How many s, p, d, f and g electrons does Au¹⁵⁺ have?

The gold ion Au¹⁵⁺ has 64 electrons and a fixed nucleus, with H = Σᵢ(−½∇ᵢ² − 79/rᵢ) + W (continuum, nonrelativistic, atomic units), where W sums 1/rᵢⱼ over 2016 pairs. Let n count the electrons with orbital angular momentum l. Bound ⟨n⟩ in an exact ground state, of energy E.

Bounds are rounded outwards (lower ones down, upper ones up). The gap and percentages come from the printed numbers.

The Hartree–Fock determinant [Kr] 4d¹⁰ 4f¹⁴ 5s² 5p² ³P gives E ≤ −17791. So for any number t, a lower bound L on H + tn gives, in the ground state, t⟨n⟩ ≥ L − E ≥ L + 17791. Smearing the 64 electrons to Gaussians of width s lowers their repulsion, and their difference from a screening charge (charges q shaped like exp(−r²/a²)) has a positive Coulomb energy. Dropping that square gives Onsager's inequality W ≥ Σᵢu(rᵢ) − D, with u(r) = maxₛ[Σq erf(r/√(a² + s²))/r − 1/(√(2π)s)] and D = ΣΣqq′/√(π(a² + a′²)). That leaves independent electrons, whose lowest levels we add up. At t = 0, (q, a) = (2, 0.02), (7.2, 0.06), (18.4, 0.16), (35.6, 0.43) gives D ≤ 6297.52 (the unrounded sum of self-energies near 79.8, 345, 844, 1176 and cross terms near 257, 258, 187, 875, 666, 1611). At a few radii, with one term for each Gaussian and the smeared electron's self-energy last, adding the terms as rounded:

r | best s | u(r) | screened charge 79 − ru
0.01 | 0.013 | 89 + 131 + 129 + 93 − 31 = 411 | 74.9
0.03 | 0.018 | 59 + 120 + 127 + 93 − 22 = 377 | 67.7
0.1 | 0.039 | 20.0 + 68.5 + 112.2 + 91.4 − 10.2 = 281.9 | 50.8
0.3 | 0.091 | 6.7 + 24.0 + 60.0 + 79.0 − 4.4 = 165.3 | 29.4
1 | 0.35 | 2.00 + 7.20 + 18.40 + 35.22 − 1.14 = 61.68 | 17.3

Lower bounds on the filled levels of −½∇² − 79/r + u are 1s² −2723.60, 2s² −469.28, 2p⁶ −453.31, 3s² −120.50, 3p⁶ −112.67, 3d¹⁰ −97.69, 4s² −35.63, 4p⁶ −32.15, 4d¹⁰ −25.62, 4f¹⁴ −16.69, 5s² −14.59, 5p² −13.28, so E ≥ −11809.30 − 6297.52 ≥ −18107. That gap, 316 or 1.8% of the upper bound's size, gets divided by t, so t can't be small, while a large t distorts the atom.

The term tn shifts every level of one l by t, so t > 0 bounds the count from below and t < 0 from above. Each time the screening is refitted and the levels are refilled. An l that the determinant leaves empty is only lowered. The table has the best t tried from a round series, and, if that gives information, a smaller and a larger one.

l | t | L | count
s | 150 | −17234 | ≥ 3.7
s | 300 | −16634 | ≥ 3.8
s | 700 | −15493 | ≥ 3.2
s | −15 | −18282 | ≤ 32.8
s | −30 | −18552 | ≤ 25.4
s | −70 | −19729 | ≤ 27.7
p | 50 | −17367 | ≥ 8.4
p | 100 | −16767 | ≥ 10.2
p | 200 | −16089 | ≥ 8.5
p | −15 | −18471 | ≤ 45.4
p | −30 | −18971 | ≤ 39.4
p | −70 | −20701 | ≤ 41.6
d | 50 | −17430 | ≥ 7.2
d | 100 | −16935 | ≥ 8.5
d | 200 | −16841 | ≥ 4.7
d | −20 | −18674 | ≤ 44.2
d | −50 | −19872 | ≤ 41.7
d | −100 | −22172 | ≤ 43.9
f | 3000 | −17991 | ≥ −0.1 (no information)
f | −15 | −18354 | ≤ 37.6
f | −30 | −18720 | ≤ 31.0
f | −70 | −20104 | ≤ 33.1
g | −15 | −18144 | ≤ 23.6
g | −30 | −18390 | ≤ 20.0
g | −70 | −19637 | ≤ 26.4

With the s levels lowered by 30, (q, a) = (4.3, 0.029), (17.2, 0.11), (30, 0.35), (11, 2.3) gives D ≤ 5385.22 and, per electron, the lower bounds 1s² −2770.68, 2s² −516.54, 2p⁶ −470.30, 3s² −168.21, 3p⁶ −130.31, 3d¹⁰ −115.28, 4s² −79.97, 5s² −53.36, 4p⁶ −46.45, 6s² −42.84, 4d¹⁰ −39.96, 7s² −37.76, 8s² −35.08, 9s² −33.59, 10s² −32.67, 11s² −32.08, 12s² −31.66, 4f² −31.48, so H + tn ≥ −13166.60 − 5385.22 ≥ −18552. Compared with t = 0, the filling has 2 more in 6s, 2 more in 7s, 2 more in 8s, 2 more in 9s, 2 more in 10s, 2 more in 11s and 2 more in 12s, with 12 fewer in 4f and 2 fewer in 5p. Hence the s count is ≤ (−18552 + 17791)/(−30) ≤ 25.4.

With the d levels raised by 100, (q, a) = (2.1, 0.02), (8.2, 0.063), (25.3, 0.2), (27.5, 0.61) gives D ≤ 5738.41 and, per electron, the lower bounds 1s² −2737.37, 2s² −483.22, 2p⁶ −467.44, 3s² −131.42, 3p⁶ −123.83, 4s² −42.91, 4p⁶ −39.43, 4f¹⁴ −24.08, 5s² −17.11, 5p⁶ −15.66, 5f¹⁴ −9.81, 3d² −9.56, so H + tn ≥ −11195.80 − 5738.41 ≥ −16935. Compared with t = 0, the filling has 4 more in 5p and 14 more in 5f, with 8 fewer in 3d and 10 fewer in 4d. Hence the d count is ≥ (−16935 + 17791)/100 ≥ 8.5.

With the g levels lowered by 30, (q, a) = (3.7, 0.027), (15, 0.098), (22.7, 0.29), (22.2, 0.78) gives D ≤ 5555.82 and, per electron, the lower bounds 1s² −2740.25, 2s² −485.57, 2p⁶ −469.48, 3s² −136.26, 3p⁶ −128.51, 3d¹⁰ −113.73, 4s² −45.99, 4p⁶ −42.50, 5g¹⁸ −37.57, 4d¹⁰ −36.06, so H + tn ≥ −12833.24 − 5555.82 ≥ −18390. Compared with t = 0, the filling has 18 more in 5g, with 14 fewer in 4f, 2 fewer in 5s and 2 fewer in 5p. Hence the g count is ≤ (−18390 + 17791)/(−30) ≤ 20.0.

Taking the best rows, and that each count lies between 0 and 64:

l | determinant | certified
s | 2 + 2 + 2 + 2 + 2 | 3.8 to 25.4
p | 6 + 6 + 6 + 2 | 10.2 to 39.4
d | 10 + 10 | 8.5 to 41.7
f | 14 | 0.0 to 31.0
g | 0 | 0.0 to 20.0

The lower bounds account for 22.5 of the 64 electrons, or 35%. The table shows a positive mean count for s, p and d, and leaves that open for f and g.